Ground-state energy in 5 dimensions of matter with the Yukawa repulsion exp(−2r)/r

Identical classical particles lie in 5 dimensions at mean density 1, with the pair energy v(r) = exp(−2r)/r. Bound e₀, the infimum of the energy per particle e over all periodic configurations, with any cell and any number of particles in it.

Bounds are rounded outwards (lower ones down, upper ones up). Gaps come from the printed bounds.

The potential is a mixture of Gaussians, v = ∫ exp(−τr²) dμ with dμ = exp(−1/τ) dτ/√(πτ). Each is positive and has a positive transform, so it contributes at least the larger of 0 and [(π/τ)^(5/2) − 1]/2. So split v at τ = π into the narrow part s and the wide part w, with ŵ(k) = ∫₀^π (π/τ)^(5/2) exp(−π²k²/τ) dμ. Poisson summation gives
e = b + ½ Σ n s(r) + ½ Σ m ŵ(k),
where n is the mean number of partners at distance r, m ≥ 0 is the Bragg intensity at |k| > 0 (1 for each reciprocal vector of a lattice), and transforms use exp(−2πik·x). Both sums are nonnegative, as in Onsager's argument, so e₀ ≥ b = [ŵ(0) − w(0)]/2 ≈ (9.46405 − 0.60488)/2, which rounds down to 4.429585.

The lowest six of 8 crystals, with both sums taken over all shells and their tails bounded:
crystal | first two r (n) | ½ Σ n s | first two k (m) | ½ Σ m ŵ | e, at most
D₅* | 1.149 (10), 1.284 (32) | 0.02590 | 1.231 (40), 1.741 (90) | 0.02958 | 4.48507
D₅ | 1.231 (40), 1.741 (90) | 0.02537 | 1.149 (10), 1.284 (32) | 0.03033 | 4.48529
A₅⁺² | 1.176 (20), 1.358 (30) | 0.02646 | 1.202 (30), 1.473 (30) | 0.03078 | 4.48683
A₅⁺³ | 1.202 (30), 1.473 (30) | 0.02630 | 1.176 (20), 1.358 (30) | 0.03101 | 4.48690
A₅* | 1.092 (12), 1.381 (30) | 0.03197 | 1.182 (30), 1.672 (90) | 0.03542 | 4.49698
A₅ | 1.182 (30), 1.672 (90) | 0.030074 | 1.092 (12), 1.381 (30) | 0.038135 | 4.49780

The sums can't both be small. For any radial Schwartz function g, Σ n g(r) − Σ m ĝ(k) = ĝ(0) − g(0), so g ≤ s and ĝ ≥ −ŵ give Cohn and Kumar's bound e₀ ≥ b + [ĝ(0) − g(0)]/2. One shell, the same in r and k, satisfies this identity for every cubic in x = πr² times e⁻ˣ if 8x² − 54x + 63 = 0 and n = m = eˣ/((4/5)x − 1). The larger root is x = 5.250, so r = 1.2927 and n = 59.55. A cubic can thus gain at most (59.55/2)(0.0007016 + 0.0008086), which rounds up to 0.0450. With x = πr² and y = πk², the transform takes x, x², x³ times e⁻ˣ to 2.5 − y, 8.75 − 7y + y², 39.375 − 47.25y + 13.5y² − y³ times e⁻ʸ. So
g = (−0.0597 + 0.00666x + 0.0238x² − 0.00344x³) e⁻ˣ has
ĝ = (0.02975 − 0.01072y − 0.02264y² + 0.00344y³) e⁻ʸ.
Interval arithmetic proves both inequalities for this pair, which gains 0.044725: e₀ ≥ 4.474.

Optimized polynomials, verified in the same way. Gaps are relative to the correlation energy, 0.4497, by which the upper bound undercuts the 4.9348 of uncorrelated particles. The shells (uncertified) are the first with a weight over 0.001 in the relaxed optimum, the cheapest n, m ≥ 0 that obey Poisson's formula to that degree. No configuration need have them.
degree | r (n) | k (m) | lower bound | gap | seconds
3 | 1.293 (59.6) | 1.293 (59.6) | 4.4745 | 2.4% | 0.1
7 | 1.265 (49.9), 1.967 (270) | 1.265 (49.9), 1.967 (270) | 4.47877 | 1.4% | 0.1
11 | 1.262 (48.9), 1.929 (217) | 1.262 (48.9), 1.929 (217) | 4.47924 | 1.3% | 0.2
19 | 1.261 (48.6), 1.915 (199) | 1.261 (48.6), 1.915 (199) | 4.47938 | 1.3% | 0.2
31 | 1.261 (48.6), 1.915 (198) | 1.261 (48.6), 1.915 (198) | 4.47938 | 1.3% | 0.3
So 4.47938 ≤ e₀ ≤ 4.48507.

On the D₅* crystal, the slack n (s − g)/2 or m (ŵ + ĝ)/2 of the last g is shared as 39.8% at r = 1.149, 2.2% at r = 1.284, 27.1% at r = 1.625, 7.4% at k = 1.231, 17.4% at k = 1.741, 2.8% at k = 2.132 and 3.3% farther out.

With the g of degree 31, Σ n (s − g) is at most twice the gap of 0.00569 in any configuration at least as good as the best crystal here. For r ≤ 1, s − g ≥ 0.0051, so a particle averages at most 2.3 partners there, where an ideal gas has 5.3.